Temple's inequality for hard-core bosons on a graph of six sites and nine bonds

The bonds ⟨ij⟩ are 1–2, 1–3, 2–4, 3–4, 3–5, 3–6, 4–5, 4–6, 5–6. N bosons, at most one to a site, have H = Σ [V nᵢnⱼ − t(bᵢ†bⱼ + bⱼ†bᵢ)]. Enclose the lowest eigenvalue E₀ for
  (a) N = 2; t = 1; V = 4
  (b) N = 2; t = 1; V = −1
  (c) N = 2; t = 3; V = 4

Bounds on energies and overlaps are rounded outwards (lower ones down, upper ones up). Percentages come from the rounded numbers as printed.

(a) No off-diagonal element is positive, so by Perron–Frobenius some ground state is nonnegative and has every symmetry. Up to the site permutations (5 6) and (1 2)(3 4), the amplitudes (with their weights) are ψ₁ on 110000 (1), ψ₂ on 101000 (2), ψ₃ on 100100 (2), ψ₄ on 100010 (4), ψ₅ on 001100 (1), ψ₆ on 001010 (4), ψ₇ on 000011 (1). The weight w counts the configurations that share an amplitude. H is symmetric for the squared norm Σ wψ², and ⟨H⟩ = Σ wψ(Hψ)/Σ wψ². On the amplitudes, H acts as
  (Hψ)₁ = 4ψ₁ − 2ψ₃
  (Hψ)₂ = 4ψ₂ − 2ψ₃ − 2ψ₄
  (Hψ)₃ = −ψ₁ − 2ψ₂ − 2ψ₄ − ψ₅
  (Hψ)₄ = −ψ₂ − ψ₃ − 2ψ₄ − ψ₆
  (Hψ)₅ = −2ψ₃ + 4ψ₅ − 4ψ₆
  (Hψ)₆ = −ψ₄ − ψ₅ + 2ψ₆ − ψ₇
  (Hψ)₇ = −4ψ₆ + 4ψ₇

Delete row and column 4. What is left maps (1, 1, 3, 2, 1, 1) to (−2, −2, −5, −2, −1, 0), so none of its levels is below the smallest entry-by-entry ratio of the second vector to the first (Barta). By interlacing, the second level of these equations is at least β = −2. Then ⟨(H − E₀)(H − β)⟩ ≥ 0 gives E₀ ≥ ⟨H⟩ − σ²/(β − ⟨H⟩), for a state of variance σ² with ⟨H⟩ < β (Temple), while E₀ ≤ ⟨H⟩.

ψ = (1, 2, 4, 4, 2, 1, 1) has Hψ = (−4, −8, −15, −15, −4, −5, 0), and
  ⟨ψ|ψ⟩ = 1 + 8 + 32 + 64 + 4 + 4 + 1 = 114
  ⟨ψ|Hψ⟩ = −4 − 32 − 120 − 240 − 8 − 20 = −424
  ⟨Hψ|Hψ⟩ = 16 + 128 + 450 + 900 + 16 + 100 = 1610
So ⟨H⟩ = −424/114 = −212/57 ≤ −3.7192 and σ² = 1610/114 − (424/114)² ≈ 0.2896. In terms of the three sums, Temple's bound is (β⟨ψ|Hψ⟩ − ⟨Hψ|Hψ⟩)/(β⟨ψ|ψ⟩ − ⟨ψ|Hψ⟩), so E₀ ≥ [−2·(−424) − 1610]/[−2·114 + 424] = −381/98 ≥ −3.8878.

ψ = (4, 8, 15, 15, 6, 4, 2) has Hψ = (−14, −28, −56, −57, −22, −15, −8), and
  ⟨ψ|ψ⟩ = 16 + 128 + 450 + 900 + 36 + 64 + 4 = 1598
  ⟨ψ|Hψ⟩ = −56 − 448 − 1680 − 3420 − 132 − 240 − 16 = −5992
  ⟨Hψ|Hψ⟩ = 196 + 1568 + 6272 + 12996 + 484 + 900 + 64 = 22480
So ⟨H⟩ = −5992/1598 = −2996/799 ≤ −3.7496 and σ² = 22480/1598 − (5992/1598)² ≈ 0.0074. Then E₀ ≥ [−2·(−5992) − 22480]/[−2·1598 + 5992] = −2624/699 ≥ −3.7540. This state's squared overlap with the ground state is at least (β − ⟨H⟩)/(β − E₀) (Eckart), and so by the lower bound at least 0.997.

Hence −3.7540 ≤ E₀ ≤ −3.7496, a gap of 0.12% of the trial energy's depth below the best unsymmetrized configuration (at 0). Numerically (uncertified) E₀ ≈ −3.75090, so the lower bound has 70% of the slack.

(b) Now
  (Hψ)₁ = −ψ₁ − 2ψ₃
  (Hψ)₂ = −ψ₂ − 2ψ₃ − 2ψ₄
  (Hψ)₃ = −ψ₁ − 2ψ₂ − 2ψ₄ − ψ₅
  (Hψ)₄ = −ψ₂ − ψ₃ − 2ψ₄ − ψ₆
  (Hψ)₅ = −2ψ₃ − ψ₅ − 4ψ₆
  (Hψ)₆ = −ψ₄ − ψ₅ − 3ψ₆ − ψ₇
  (Hψ)₇ = −4ψ₆ − ψ₇

Delete row and column 6. What is left maps (3, 5, 5, 4, 3, 1) to (−13, −23, −24, −18, −13, −1), so β = −24/5.

ψ = (1, 2, 2, 2, 4, 3, 3) has Hψ = (−5, −10, −13, −11, −20, −18, −15), and
  ⟨ψ|ψ⟩ = 1 + 8 + 8 + 16 + 16 + 36 + 9 = 94
  ⟨ψ|Hψ⟩ = −5 − 40 − 52 − 88 − 80 − 216 − 45 = −526
  ⟨Hψ|Hψ⟩ = 25 + 200 + 338 + 484 + 400 + 1296 + 225 = 2968
So ⟨H⟩ = −526/94 = −263/47 ≤ −5.5957 and σ² = 2968/94 − (526/94)² ≈ 0.2621. Then E₀ ≥ [−(24/5)·(−526) − 2968]/[−(24/5)·94 + 526] = −1108/187 ≥ −5.9252.

ψ = (4, 7, 9, 8, 15, 13, 11) has Hψ = (−22, −41, −49, −45, −85, −73, −63), and
  ⟨ψ|ψ⟩ = 16 + 98 + 162 + 256 + 225 + 676 + 121 = 1554
  ⟨ψ|Hψ⟩ = −88 − 574 − 882 − 1440 − 1275 − 3796 − 693 = −8748
  ⟨Hψ|Hψ⟩ = 484 + 3362 + 4802 + 8100 + 7225 + 21316 + 3969 = 49258
So ⟨H⟩ = −8748/1554 = −1458/259 ≤ −5.6293 and σ² = 49258/1554 − (8748/1554)² ≈ 0.0080. Then E₀ ≥ [−(24/5)·(−8748) − 49258]/[−(24/5)·1554 + 8748] ≥ −5.6391. This state's squared overlap with the ground state is at least 0.988.

Hence −5.6391 ≤ E₀ ≤ −5.6293, a gap of 0.21% of the trial energy's depth below the best unsymmetrized configuration (at −1). Numerically E₀ ≈ −5.63060, so the lower bound has 87% of the slack.

(c) Now
  (Hψ)₁ = 4ψ₁ − 6ψ₃
  (Hψ)₂ = 4ψ₂ − 6ψ₃ − 6ψ₄
  (Hψ)₃ = −3ψ₁ − 6ψ₂ − 6ψ₄ − 3ψ₅
  (Hψ)₄ = −3ψ₂ − 3ψ₃ − 6ψ₄ − 3ψ₆
  (Hψ)₅ = −6ψ₃ + 4ψ₅ − 12ψ₆
  (Hψ)₆ = −3ψ₄ − 3ψ₅ − 2ψ₆ − 3ψ₇
  (Hψ)₇ = −12ψ₆ + 4ψ₇

Delete row and column 4. What is left maps (1, 1, 2, 3, 2, 2) to (−8, −8, −18, −24, −19, −16), so β = −19/2.

ψ = (1, 2, 3, 3, 2, 2, 1) has Hψ = (−14, −28, −39, −39, −34, −22, −20), and
  ⟨ψ|ψ⟩ = 1 + 8 + 18 + 36 + 4 + 16 + 1 = 84
  ⟨ψ|Hψ⟩ = −14 − 112 − 234 − 468 − 68 − 176 − 20 = −1092
  ⟨Hψ|Hψ⟩ = 196 + 1568 + 3042 + 6084 + 1156 + 1936 + 400 = 14382
So ⟨H⟩ = −1092/84 = −13 and σ² = 14382/84 − (1092/84)² ≈ 2.2143. Then E₀ ≥ [−(19/2)·(−1092) − 14382]/[−(19/2)·84 + 1092] = −668/49 ≥ −13.6327.

ψ = (6, 11, 16, 15, 12, 9, 6) has Hψ = (−72, −142, −210, −198, −156, −117, −84), and
  ⟨ψ|ψ⟩ = 36 + 242 + 512 + 900 + 144 + 324 + 36 = 2194
  ⟨ψ|Hψ⟩ = −432 − 3124 − 6720 − 11880 − 1872 − 4212 − 504 = −28744
  ⟨Hψ|Hψ⟩ = 5184 + 40328 + 88200 + 156816 + 24336 + 54756 + 7056 = 376676
So ⟨H⟩ = −28744/2194 ≤ −13.1011 and σ² = 376676/2194 − (28744/2194)² ≈ 0.0435. Then E₀ ≥ [−(19/2)·(−28744) − 376676]/[−(19/2)·2194 + 28744] ≥ −13.1133. This state's squared overlap with the ground state is at least 0.996.

Hence −13.1133 ≤ E₀ ≤ −13.1011, a gap of 0.093% of the trial energy's depth below the best unsymmetrized configuration (at 0). Numerically E₀ ≈ −13.1038, so the lower bound has 78% of the slack.